Cutting a C₁₂H₈ hydrocarbon with two squares and one hexagon into fragments: lower bounds in the extended Hubbard model

The molecule is C₁₂H₈, with the SMILES C=C1C(=C)C2=C1C=C1C=CC1=C2. Its 12 carbons, numbered in that order, have one π orbital each, and the 14 bonds are 1–2–3–4, 5–6–…–12, 2–6, 3–5, 5–12 and 8–11. The Hamiltonian is H = −t Σ hᵢⱼ + U Σ nᵢ↑nᵢ↓ + V Σ (nᵢ − 1)(nⱼ − 1), where hᵢⱼ = Σσ (c†ᵢσ cⱼσ + h.c.) hops along a bond. Here t = 1, U = 12 and V = 1 on the bonds, so energies are in units of t.

We bound E₀, the lowest energy of this finite lattice model with 12 π electrons, using interacting pieces of at most six atoms.

Bounds are rounded outwards (lower ones down, upper ones up, after a tiny safety margin that can shift even round values). Gaps and percentages come from the printed numbers.

From above, the best determinant found, which breaks spin symmetry with |n↑ − n↓| up to 0.98, gives −2.497 and a Lanczos vector of spin 0 over 853,776 determinants gives E₀ ≤ −3.236, with a hopping energy of −6.21. For a lower bound, put xᵢ = nᵢ − 1 and qᵢ = xᵢ²/2. Since Σxᵢ = 0, the on-site terms equal 12Σqᵢ. If H is cut into pieces, E₀ is at least the sum of their lowest eigenvalues, each taken over all electron numbers N and spins S (Anderson's bound).

Start with the bonds. Each term is shared equally among those of the 14 pieces that contain it. Like pieces share a row.

piece | how many | N, S | energy ≥
−h₁₂ + 12q₁ + 4q₂ + x₁x₂ | 2 | 2, 0 | −0.53113
−h₂₃ + 4(q₂ + q₃) + x₂x₃ | 5 | 2, 0 | −1.00001
−h₅,₁₂ + 4q₅ + 6q₁₂ + x₅x₁₂ | 6 | 2, 0 | −0.82843
−h₉,₁₀ + 6(q₉ + q₁₀) + x₉x₁₀ | 1 | 2, 0 | −0.70157

So E₀ ≥ −2×0.53113 − 5×1.00001 − 6×0.82843 − 0.70157 = −11.73446. The pieces' ground states disagree: ⟨q₂⟩ is 0.033 in {1, 2} but 0.100 in {2, 6} (the symmetry-averaged trial state has 0.027). Moving a little of a term to the piece where it contributes the higher energy raises the sum.

The next table tunes the shares, then adds a free-electron piece that spans the whole graph (its minimum is −Σ|one-electron levels|), and then lets overlapping pieces trade terms Sᵢ·Sⱼ, xᵢxⱼ and longer hops that cancel in the sum. A piece that lies inside a larger one is dropped. A linking piece is a bond that those rings miss, with its neighbours if that makes at most six.

pieces | how many | atoms in each | equal | tuned | free piece | trades | gap/hopping energy | seconds
bonds | 14 | 2 | −11.735 | −11.314 | −10.116 | −10.116 | 111% | 1.9
stars (an atom and its neighbours) | 10 | 3–4 | −5.744 | −3.988 | −3.988 | −3.965 | 12% | 5.0
connected triples | 22 | 3 | −6.830 | −5.320 | −5.320 | −5.298 | 33% | 7.0
squares and hexagons with linking pieces | 5 | 4–6 | −4.862 | −4.311 | −4.311 | −4.265 | 17% | 10
connected sets of four | 33 | 4 | −6.117 | −3.877 | −3.877 | −3.732 | 8.0% | 40
bonds with all their neighbours | 9 | 5–6 | −5.056 | −3.481 | −3.481 | −3.428 | 3.1% | 69

For the bonds with all their neighbours, the three steps remove 87%, 0% and 3% of the equal shares' gap. The stars end above the squares and hexagons with linking pieces, although the latter have up to six atoms.

Here is a whole certificate on the bonds with all their neighbours, with the shares from the column “tuned” rounded. Copies are images under the symmetry (1↔4, 2↔3, 5↔6, 7↔12, 8↔11, 9↔10). A piece's slack is its mean in the symmetry-averaged trial state less its bound.

piece | copies | N, S | energy ≥ | slack
−0.7(h₁₂ + h₃₄) − 0.72h₂₃ − 0.43(h₂₆ + h₃₅) − 0.01h₅₆ + 8.32(q₁ + q₄) + 8.38(q₂ + q₃) − 0.05(q₅ + q₆) + 0.76(x₁x₂ + x₃x₄) + 0.68x₂x₃ − 0.4(x₂x₆ + x₃x₅) | 1 | 6, 0 | −0.744 | 0.021
−0.3(h₁₂ + h₂₆) − 0.14h₂₃ − 0.11h₅₆ − 0.1h₆₇ + 3.68q₁ + 3.45q₂ − 0.02q₃ + 2.79q₆ + 0.28q₇ + 0.24x₁x₂ + 0.16x₂x₃ − 0.01(x₂x₆ + x₃x₅) + 0.19x₅x₆ + 0.42x₆x₇ | 2 | 6, 0 | −0.238 | 0.022
−0.05(h₂₆ + h₃₅) − 0.17h₅₆ − 0.08(h₅,₁₂ + h₆₇) + 1.84(q₅ + q₆) + 0.17(q₇ + q₁₂) + 0.29(x₂x₆ + x₃x₅) − 0.08x₅x₆ + 0.14(x₅x₁₂ + x₆x₇) | 1 | 6, 0 | −0.109 | 0.020
−0.22h₂₆ − 0.3h₅₆ − 0.82h₆₇ − 0.41h₇₈ + 0.19q₂ + 0.26q₅ + 7.16q₆ + 11.25q₇ + 0.21q₈ + 1.13x₂x₆ + 0.35x₅x₆ + 0.44x₆x₇ + 1.22x₇x₈ | 2 | 5, 1/2 | −0.459 | 0.065
−0.01h₁₁,₁₂ + 0.05q₁₁ + 0.11q₁₂ + 0.01(x₈x₁₁ + x₁₀x₁₁ + x₁₁x₁₂) | 2 | 2, 0 or 6, 0 | −0.006 | 0.005
−0.58(h₇₈ + h₁₁,₁₂) − (h₈₉ + h₈,₁₁ + h₉,₁₀ + h₁₀,₁₁) + 0.19(q₇ + q₁₂) + 11.74(q₈ + q₁₁) + 12(q₉ + q₁₀) − 0.23(x₇x₈ + x₁₁x₁₂) + 0.99(x₈x₉ + x₁₀x₁₁) + 0.98x₈x₁₁ + x₉x₁₀ | 1 | 6, 0 | −1.246 | 0.045

So E₀ ≥ −0.744 − 2×0.238 − 0.109 − 2×0.459 − 2×0.006 − 1.246 = −3.505. The slacks of all copies add up to 0.270, which is this certificate's gap up to rounding, and 48% of that lies in the piece on {2, 5, 6, 7, 8} and its image. The best entry in the table of all the cuts gives −3.428 ≤ E₀ ≤ −3.236.